Bounds from closed walks for the Falicov–Kimball model on the Bernal bilayer of honeycomb lattices at n = 1

Spin-½ electrons move on an infinite two-dimensional lattice with sites A, B, C and D in each cell. Each cell's bonds, with the far end's cell offset in brackets, are of two types:
  α (in the layers): A–B, C–D, B–A(1,0), D–C(1,0), B–A(0,1), D–C(0,1)
  β (between the layers): B–C
Coordination numbers are 3 for A and D, and 4 for B and C.

  H = −Σ_bonds t↑ T↑_ij + Σ_sites U d_i,

with T↑_ij = c†_i↑ c_j↑ + h.c., n_i = n_i↑ + n_i↓ and d_i = n_i↑ n_i↓. Here t↑ = 1 and U = 8. There is n = 1 electron per site, with any magnetization, and e is the ground-state energy per site. What do closed walks prove about e and ⟨d⟩?

Bounds are rounded outwards (lower ones down, upper ones up).

The Langer–Mattis bound. The lattice is bipartite, with A and C on one side and B and D on the other, so averaging over particle–hole conjugation makes every ⟨n_iσ⟩ = ½. Then b_iσ = (2n_i,−σ − 1)c_iσ has {b, b†} = 1 and ⟨{c, b†}⟩ = 0, so c and b obey Pauli's principle as two orbitals would. Since d = (c†b + b†c)/4 + n_σ/2, H is quadratic in them apart from U/4 per site, and a level ε of the spin-up hopping matrix gives the block [[ε, 2], [2, 0]] for spin up, which takes all of U. Filling the negative levels gives
  e ≥ 2 − avg √(0.25ε² + 4),
where avg is the mean over that matrix's spectrum. Freezing the down spins on either sublattice, with equal probability, puts the up spins in a staggered potential ±4, so
  e ≤ 2 − avg √(0.25ε² + 4). The two expressions agree, so this is the exact energy.

At wave vector k the levels solve ε⁴ − (7 + 4 cos k₁ + 4 cos k₂ + 4 cos(k₁ − k₂))ε² + 15 + 16 cos k₁ + 16 cos k₂ + 2 cos 2k₁ + 4 cos(k₁ + k₂) + 16 cos(k₁ − k₂) + 2 cos 2k₂ + 4 cos(2k₁ − k₂) + 4 cos(k₁ − 2k₂) + 2 cos(2k₁ − 2k₂) = 0. Let w count the walks of j steps to each site. Then Σw², averaged over the start, is M_2j = avg ε^2j.
  From A (and likewise D), by j:
    1: 1 on B(−1,0), B(0,−1), B. Σw² = 3.
    2: 3 on A; 1 on A(−1,0), C(−1,0), A(−1,1), A(0,−1), C(0,−1), C, A(0,1), A(1,−1), A(1,0). Σw² = 18.
    3: 6 on B(−1,0), B(0,−1), B; 2 on B(−1,−1), D(−1,−1), D(−1,0), B(−1,1), D(0,−1), B(1,−1); 1 on B(−2,0), D(−2,0), B(−2,1), B(0,−2), D(0,−2), D, B(0,1), B(1,−2), B(1,0). Σw² = 141.
    4: 18 on A; 11 on 3 sites; 9 on 6 sites; 4 on 3 sites; 2 on 12 sites; 1 on 6 sites. Σw² = 1275.
    5: 47 on 3 sites; 26 on 3 sites; 24 on 3 sites; 15 on 3 sites; 14 on 6 sites; 6 on 6 sites; 3 on 6 sites; 2 on 9 sites; 1 on 6 sites. Σw² = 12546.
    6: 141 on A; 114 on 3 sites; 85 on 6 sites; 62 on 3 sites; 37 on 6 sites; 30 on 6 sites; 18 on 6 sites; 9 on 6 sites; 6 on 3 sites; 3 on 18 sites; 1 on 6 sites. Σw² = 130071.
  From B (and likewise C), by j:
    1: 1 on A, C, A(0,1), A(1,0). Σw² = 4.
    2: 4 on B; 1 on B(−1,0), D(−1,0), B(−1,1), B(0,−1), D(0,−1), D, B(0,1), B(1,−1), B(1,0). Σw² = 25.
    3: 7 on C; 6 on A, A(0,1), A(1,0); 2 on C(−1,0), A(−1,1), C(−1,1), C(0,−1), C(0,1), A(1,−1), C(1,−1), C(1,0), A(1,1); 1 on A(−1,0), A(−1,2), A(0,−1), A(0,2), A(2,−1), A(2,0). Σw² = 199.
    4: 25 on B; 11 on 9 sites; 4 on 3 sites; 2 on 12 sites; 1 on 6 sites. Σw² = 1816.
    5: 58 on C; 47 on 3 sites; 28 on 6 sites; 24 on 3 sites; 14 on 6 sites; 6 on 6 sites; 3 on 12 sites; 2 on 3 sites; 1 on 6 sites. Σw² = 17941.
    6: 199 on B; 114 on 3 sites; 113 on 6 sites; 62 on 3 sites; 37 on 6 sites; 36 on 6 sites; 21 on 6 sites; 9 on 6 sites; 6 on 3 sites; 3 on 18 sites; 1 on 6 sites. Σw² = 186133.
So M_2 = (2 × 3 + 2 × 4)/4 = 3.5, M_4 = (2 × 18 + 2 × 25)/4 = 21.5, M_6 = (2 × 141 + 2 × 199)/4 = 170, M_8 = (2 × 1275 + 2 × 1816)/4 = 1545.5, M_10 = 15243.5 and M_12 = 158102.

In x = ε², the square root has negative even derivatives and positive odd ones. So Gauss's quadrature overestimates its mean, and Radau's, with an extra node at x = 0, underestimates it.
  One Gauss node, at M_2: e ≥ 2 − √(0.25 × 3.5 + 4) ≥ −0.2080.
  One Radau node, at M_4/M_2 = 43/7 with weight M_2²/M_4 = 49/86: 2 − (37/86) × 2 − (49/86)√(0.25 × 43/7 + 4) gives e ≤ −0.2010.
More nodes are zeros of the orthogonal polynomials P_(j+1) = εP_j − a_j P_(j−1), with a_j = 3.5, 37/14, 1062/259, 19460/6549, 158471/49206, ≈2.9995. Numbers marked ≈ are rounded from exact fractions, which the later steps use. An equation with ≈ has rounded coefficients, and the nodes solve the exact one. Each sum is of weight × square root, and its bound is certified from unrounded values.
  Gauss, to M_6: 37x² − 379x + 531 = 0 at 1.67493 and 8.56831; 0.73524 × 2.10208 + 0.26476 × 2.47832 ≈ 2.20169, so e ≥ −0.2017.
  Radau, to M_8: 177x² − 2339x + 5771 = 0 at 3.28282 and 9.93187; 0.24086 × 2.00000 + 0.60756 × 2.19561 + 0.15158 × 2.54617 ≈ 2.20163, so e ≤ −0.2016.
  Gauss, to M_10: 278x³ − 4569x² + 18235x − 12849 = 0 at 0.89400, 4.82394 and 10.71731; 0.48712 × 2.05512 + 0.41270 × 2.28166 + 0.10018 × 2.58444 ≈ 2.20164, so e ≥ −0.2017.
  Radau, to M_12: x³ − 19.435x² + 105.23x − 144.02 ≈ 0 at 2.08591, 6.18394 and 11.16494; 0.16356 × 2.00000 + 0.49802 × 2.12638 + 0.26445 × 2.35499 + 0.07397 × 2.60600 ≈ 2.20164, so e ≤ −0.2016.
Walks of 16, 24 or 32 steps give −0.20164 ≤ e ≤ −0.20163, in <0.1 s.

Anderson's bound instead spreads one cell of H − μN over equivalent terms of an operator h on the sites A00 B00 C00 A01 B01 A10, numbered from 1, and takes its lowest level over all particle numbers. Sites are named by position, so B10 is site B of cell (1,0). The best weights, at μ = 4, round to
  h = −2.49(T↑_12 + T↑_26)/2 − 2.39 T↑_24 − 1.12 T↑_45 − T↑_23 + 16 d_4 + 16 d_2 − 8 n_4 − 8 n_2.
With 0, 1, 2, … electrons the lowest levels are about 0.00, −10.65, −16.81, −16.959, −16.959, −16.959, −16.959, −16.959, −16.959, −16.959, −16.81, −10.65, 0.00. The proved minimum gives e ≥ [−16.95911 + 4 × 4]/4 ≥ −0.23978.
Below, U varies, and the best bounds' gap is relative to |upper bound|.
U | Langer–Mattis | cluster | upper bound | gap
2 | −0.50332 | −0.59727 | −0.50331 | last digit
4 | −0.34387 | −0.41303 | −0.34386 | last digit
8 | −0.20164 | −0.23978 | −0.20163 | last digit
16 | −0.10690 | −0.12587 | −0.10689 | last digit
32 | −0.05437 | −0.06378 | −0.05436 | last digit
The cluster is better in no row.

Thus, at U = 8, −0.20164 ≤ e ≤ −0.20163. The lower bound comes from walks of 32 steps, by a separate certificate that is not shown. Since e is concave in U with slope ⟨d⟩, the chord to U = 16 gives ⟨d⟩ ≥ (−0.10690 + 0.20163)/8 ≥ 0.011, and that to U = 4 gives ⟨d⟩ ≤ (−0.20163 + 0.34387)/4 ≤ 0.036. Uncertified, the exact formula's slope is 0.022, and a mean-field state with about the energy of the upper bound has 0.022.